Weighted clusters for the spin-1/2 XXZ model on the pendant-spin PtS net, J = (1, 1, 1), Δ = −0.25

Spins 1/2 sit on the infinite PtS net with one extra site hanging from every site. Its 3D cell has eight sites (A1, A2, B1, B2, C1, C2, D1, D2), and B1(0,1,0) is B1 shifted by (0,1,0) cells. Each cell's twelve bonds form three symmetry classes:
class 1, J₁ = 1: A1–B1, A1–B1(0,1,0), A1–B2, A1–B2(0,1,0), A2–B1, A2–B1(1,0,0), A2–B2(0,0,−1), A2–B2(1,0,−1) (making a connected net)
class 2, J₂ = 1: A1–C2, A2–C1 (to the pendant sites, making dimers)
class 3, J₃ = 1: B1–D1, B2–D2 (to the pendant sites, making dimers)
H = Σ J (SˣᵢSˣⱼ + SʸᵢSʸⱼ + Δ SᶻᵢSᶻⱼ) counts each bond once, with Δ = −0.25 and ħ = 1. Bound the ground-state energy per site, e.

Bounds are rounded outwards (lower ones down, upper ones up). Unless stated otherwise, gaps and percentages come from the printed numbers.

Let t₁, t₂, t₃ be the means of ⟨SˣSˣ + SʸSʸ⟩ over each class and z₁, z₂, z₃ those of ⟨SᶻSᶻ⟩ over each class. Then e = t₁ + 0.25 t₂ + 0.25 t₃ − 0.25 z₁ − 0.0625 z₂ − 0.0625 z₃. One bond splits by its total Sᶻ, with levels −0.4375, 0.5625, −0.0625. Term by term, e ≥ −(3/2) × 0.4375 > −0.6563.

Any state bounds e from above. These repeat a unit along the given cell vectors, perhaps with commuting or disjoint gates on top, so that interval arithmetic can evaluate them on the infinite lattice.
optimized unit | repeated by | e ≤
eight unentangled spins | (1,0,0) (0,1,0) (0,0,1) | −0.375 + 10⁻⁶
eight spins with 12 commuting gates exp(−iθSᶻSᶻ), one a bond, in local axes | (1,0,0) (0,1,0) (0,0,1) | −0.3922
one 16-site cluster | (1,1,0) (1,0,−1) (1,−1,0) | −0.3899
one 16-site cluster joined by two 4-site gates | (1,1,0) (1,−1,0) (0,0,1) | −0.3937

For Anderson's cluster bound, spread one cell's total couplings, 8 for t₁, 2 for t₂, 2 for t₃, −2 for z₁, −0.5 for z₂ and −0.5 for z₃, over the matching terms in a cluster, to make an operator W. Averaged over its symmetry copies, ⟨W⟩ = 8e in the ground state, so e ≥ λ/8 for its lowest eigenvalue λ. The weights can be tuned, and other terms added with weights that cancel over equivalent places, since neither changes that average. These are six of 44 clusters tried with tuned weights, each the best trade-off of bound and simplicity in its size range, except IV, picked as a weaker contrast:
I, a class-1 bond with four of its eight neighbours: A1, B1, B2, C2, D1, B1(0,1,0)
II, a class-1 bond with six of its eight neighbours: A1, B1, C2, D1, A1(0,−1,0), B1(0,1,0), A2, A2(−1,0,0)
III, a class-1 bond with its eight neighbours: A1, B1, B2, A1(0,−1,0), C2, D1, B1(0,1,0), B2(0,1,0), A2, A2(−1,0,0)
IV, B1 with its five neighbours and four further sites: B1, D1, A1, A2, A1(0,−1,0), A2(−1,0,0), C1, C2, C1(−1,0,0), C2(0,−1,0)
V, a class-1 square with eight of its twelve neighbours: A1, B1, A1(0,−1,0), B2, D1, D2, C2, C2(0,−1,0), A2, A2(−1,0,0), A2(0,0,1), A2(−1,0,1)
VI, A1 with its five neighbours and eight further sites: A1, C2, B1, B2, B1(0,1,0), B2(0,1,0), A1(0,1,0), A1(0,−1,0), C2(0,1,0), C2(0,−1,0), D1, D2, D1(0,1,0), D2(0,1,0)

The table has certified lower bounds on e, with the number of free weights in brackets. The gap is from a row's best bound to the best trial state's energy, relative to that energy's magnitude, 0.3937.
cluster | sites | bonds by class | equal weights | tuned weights | added pair terms | added four-site terms | gap | seconds
I | 6 | 3+1+1 | −0.4464 | −0.4382 (4) | −0.4373 (8) | −0.4371 (17) | 11% | 0.2
II | 8 | 5+1+1 | −0.4318 | −0.4226 (6) | −0.4209 (16) | −0.4208 (78) | 6.9% | 1
III | 10 | 8+1+1 | −0.4266 | −0.4150 (12) | −0.4131 (34) | not run | 4.9% | 2
IV | 10 | 4+4+1 | −0.4184 | none free | none free | none free | 6.3% | 0.2
V | 12 | 8+2+2 | −0.4193 | −0.4132 (2) | −0.4122 (6) | not run | 4.7% | 1
VI | 14 | 8+3+4 | −0.4162 | −0.4115 (4) | −0.4098 (12) | not run | 4.1% | 5
On VI, tuned weights close 21% of the gap from −0.4162 and added pair terms 7.6%.

Number the sites of V from 1 to 12. Each row's terms share its weight evenly.
for | terms | equal weight | mean in a ground state of that W | tuned weight
t₁ | 1–2, 1–4, 2–3, 3–4 | 4 | −0.249 | 7.1
t₁ | 2–9, 2–10, 4–11, 4–12 | 4 | −0.302 | 0.9
t₂ | 1–7, 3–8 | 2 | −0.355 | 2
t₃ | 2–5, 4–6 | 2 | −0.302 | 2
z₁ | 1–2, 1–4, 2–3, 3–4 | −1 | −0.027 | −3.6
z₁ | 2–9, 2–10, 4–11, 4–12 | −1 | −0.053 | 1.6
z₂ | 1–7, 3–8 | −0.5 | −0.106 | −0.5
z₃ | 2–5, 4–6 | −0.5 | −0.053 | −0.5
Equal weights let t₁ be −0.302 on 2–9 but −0.249 on the equivalent 1–2. Tuning gives these two terms the weights 0.23 and 1.8, and both means become −0.276 in a mixture of the tuned W's lowest states. For total Sᶻ = 0, 1, 2, 3, 4, W's lowest levels are −3.3051, −3.2864, −3.2177, −3.0383, −2.6601, and no other sector goes below the least of them. With these rounded weights, interval Cholesky factorization proves W ≥ −3.3051, so e ≥ −0.4132.

That optimum still tells apart operators that the lattice makes equivalent. Added terms equalize the sets (a), (b) and (c) in turn, each the best of up to four tried, using three of the four further free weights.
set | added terms | mean just before its turn | weight
(a) | SˣSˣ + SʸSʸ on 1–5, 1–6, 3–5, 3–6 | 0.260 | −0.57
(a) | SˣSˣ + SʸSʸ on 5–9, 5–10, 6–11, 6–12 | 0.274 | 0.57
(b) | SˣSˣ + SʸSʸ on 1–3 | 0.255 | −0.65
(b) | SˣSˣ + SʸSʸ on 9–10, 11–12 | 0.279 | 0.65
(c) | Sᶻ₁Sᶻ₃ | −0.019 | −0.35
(c) | Sᶻ₉Sᶻ₁₀, Sᶻ₁₁Sᶻ₁₂ | −0.008 | 0.35
The eight earlier weights are now 4.85, 3.15, 2, 2, −0.93, −1.07, −0.5, −0.5. With this rounding, W ≥ −3.2982, so e ≥ −0.4123, a gain of 0.0009. With unrounded weights, the three steps bring 21%, 38% and 41% of the gain. The table's −0.4122 comes from a separate certificate, with all six free weights tuned to seven decimals.

The best lower bound is the table's entry for VI with added pair terms, whose certificate isn't printed. So −0.4098 ≤ e ≤ −0.3937, which is 0.0187 to 0.0348 below the unentangled state's −0.375. Quantum Monte Carlo on 1152 sites at temperature 1/40 gives an uncertified −0.3956 ± 0.0001, 88% of the way from the lower bound to the upper.
uncertified mean | optimum of cluster VI | best trial state | difference × coefficient in e
t₁ | −0.2740 | −0.2580 | 0.0160
t₂ | −0.3011 | −0.2950 | 0.0015
t₃ | −0.3052 | −0.2949 | 0.0026
z₁ | −0.0353 | −0.0229 | −0.0031
z₂ | −0.0542 | −0.0484 | −0.0004
z₃ | −0.0587 | −0.0484 | −0.0006
The last column adds up to 0.0160, which differs from cluster VI's gap of 0.0161 owing to rounding.

Retuning cluster V, without added terms, at other values of Δ gives these bounds, beside some of its uncertified means:
Δ | e ≥ | z₁ | z₂ | z₃
−0.85 | −0.3807 | −0.03 | −0.03 | −0.03
−0.65 | −0.3898 | −0.03 | −0.04 | −0.04
−0.45 | −0.4006 | −0.03 | −0.06 | −0.04
−0.05 | −0.4276 | −0.04 | −0.08 | −0.06
0.15 | −0.4440 | −0.05 | −0.09 | −0.07
0.55 | −0.4832 | −0.06 | −0.12 | −0.09
Used as a trial state at another Δ, the original ground state has energy e + (z₁ + 0.25 z₂ + 0.25 z₃)(Δ + 0.25), which can't be below that row's bound. Since e ≤ −0.3937, Δ = 0.55 gives z₁ + 0.25 z₂ + 0.25 z₃ ≥ (−0.4832 + 0.3937)/0.8 ≥ −0.112 and Δ = −0.85 gives z₁ + 0.25 z₂ + 0.25 z₃ ≤ (−0.3807 + 0.3937)/(−0.6) ≤ −0.021.